One electron on the bare nuclei of C₂H₆OS (SMILES OCCS)

The 10 nuclei of C₂H₆OS are fixed by this idealized Z-matrix, in bohr and degrees:
O1
C2 O1 2.7
C3 C2 2.9 O1 111
S4 C3 3.45 C2 111 O1 65
H5 O1 1.85 C2 107 C3 −50
H6 C2 2.05 O1 109 H5 75
H7 C2 2.05 O1 107 H5 −170
H8 C3 2.05 C2 111 O1 −175
H9 C3 2.05 C2 110 O1 −55
H10 S4 2.55 C3 97 C2 65
One nonrelativistic electron in ℝ³ has H = −½Δ − Σ Zᵢ/rᵢ in atomic units. We enclose the deepest levels of this ion, C₂H₆OS⁴¹⁺.

Bounds are rounded outwards (lower ones down, upper ones up). Percentages come from the printed numbers.

Near a nucleus Z, the other 9 attract by Φ + U₁ + U₂ + …, where the multipole Uₗ has the angular mean square (Mₗrˡ)²/(2l+1), so M₁ is the field. Its 1s level should be near e = −Z²/2 − Φ. Distances are shown rounded, but all sums use them unrounded.
S4: Φ = 8/5.99 + 6/5.24 + 6/3.45 + 1/4.97 + 1/5.64 + 1/7.06 + 1/4.52 + 1/4.54 + 1/2.55 ≈ 5.572, so e ≈ −133.572. The fields, 0.50 from C3, 0.22 from O1, 0.22 from C2, 0.15 from H10 and 5 more, combine to M₁ = 1.03; M₂ = 0.177 and M₃ = 0.055.

Cutting space into disjoint balls and their exterior, with Neumann conditions, lowers every level. For a nucleus alone in a ball of radius d, the slopes of hydrogen's regular s and p solutions at Zd give floors, in units of Z²: S (d = 1) has its first two levels above −0.501×256 and −0.126×256; O (d = 0.7) has no level under −0.503×64; C (d = 0.7) has no level under −0.522×36; H (d = 0.5) has no level under −3.056. In O1's ball the others attract by at most Σ Z/(distance − 0.7) ≈ 6/2 + 6/3.92 + 16/5.29 + 1/1.15 + 1/3.19 + 1/3.14 + 1/5.69 + 1/4.34 + 1/6.14, which rounds up to 9.7. The exterior's potential is harmonic, so it is lowest on some ball's surface. For each ball, here are that attraction, the floors under its first two levels, and the floor under the potential on its surface.
ball | others | first | second | surface
O1 | 9.7 | −41.9 | – | −21.2
C2 | 12.9 | −31.7 | – | −21.5
C3 | 13.2 | −32.0 | – | −21.8
S4 | 7.4 | −135.7 | −39.7 | −23.4
H5 (the worst H) | 13.9 | −17.0 | – | −15.9
So at most one level lies under ρ = −41.9, set by O1's first level, and the ground energy is at least −135.7, against −882 for the united atom. The balls tried give no ρ a full hartree above the 1s levels of C and O, so those aren't enclosed.

With that count, Temple's lower bound lies about σ²/(−41.9 − e) under the energy of a trial function with variance σ². A plain 1s has σ² ≈ M₁²/Z² + 9M₂²/2Z⁴ + 45M₃²/Z⁶. The factor 1 + Σ Uₗ(1/(lZ²) + r/((l+1)Z)), over l ≤ L, cancels those multipoles and gains about 9M₁²/4Z⁴ + 15M₂²/2Z⁶ + 525M₃²/8Z⁸.
S4: σ² ≈ 1.03²/256 + 0.177²/14564 + 0.055²/372827 ≈ 0.0041, and with every remainder bounded it is at most 0.0042, costing 0.0042/91.7 = 4.6×10⁻⁵. Polarizing gains 3.6×10⁻⁵ + 1.4×10⁻⁸ + 4.6×10⁻¹¹, and leaves σ² ≤ 2.4×10⁻⁶, 1.9×10⁻⁸, 9.5×10⁻⁹ for L = 1, 2, 3.

Temple's and Ritz's bounds take 0.1 s of interval arithmetic. The table has the level's enclosure without polarization, its widths before rounding as L grows, and the best enclosure.
level | near | L=0 | widths at L=1, 2, 3 | best | width/Φ
1 | S4 | [−133.572501, −133.572455] | 3×10⁻⁸, 2×10⁻¹⁰, 1×10⁻¹⁰ | [−133.572492068, −133.572492067] | 2×10⁻⁸%

To more digits S4's e is in [−133.5724559, −133.5724558], so level 1 lies between 3.61×10⁻⁵ and 3.63×10⁻⁵ below it. The balls' −135.7 was 1.6% too low.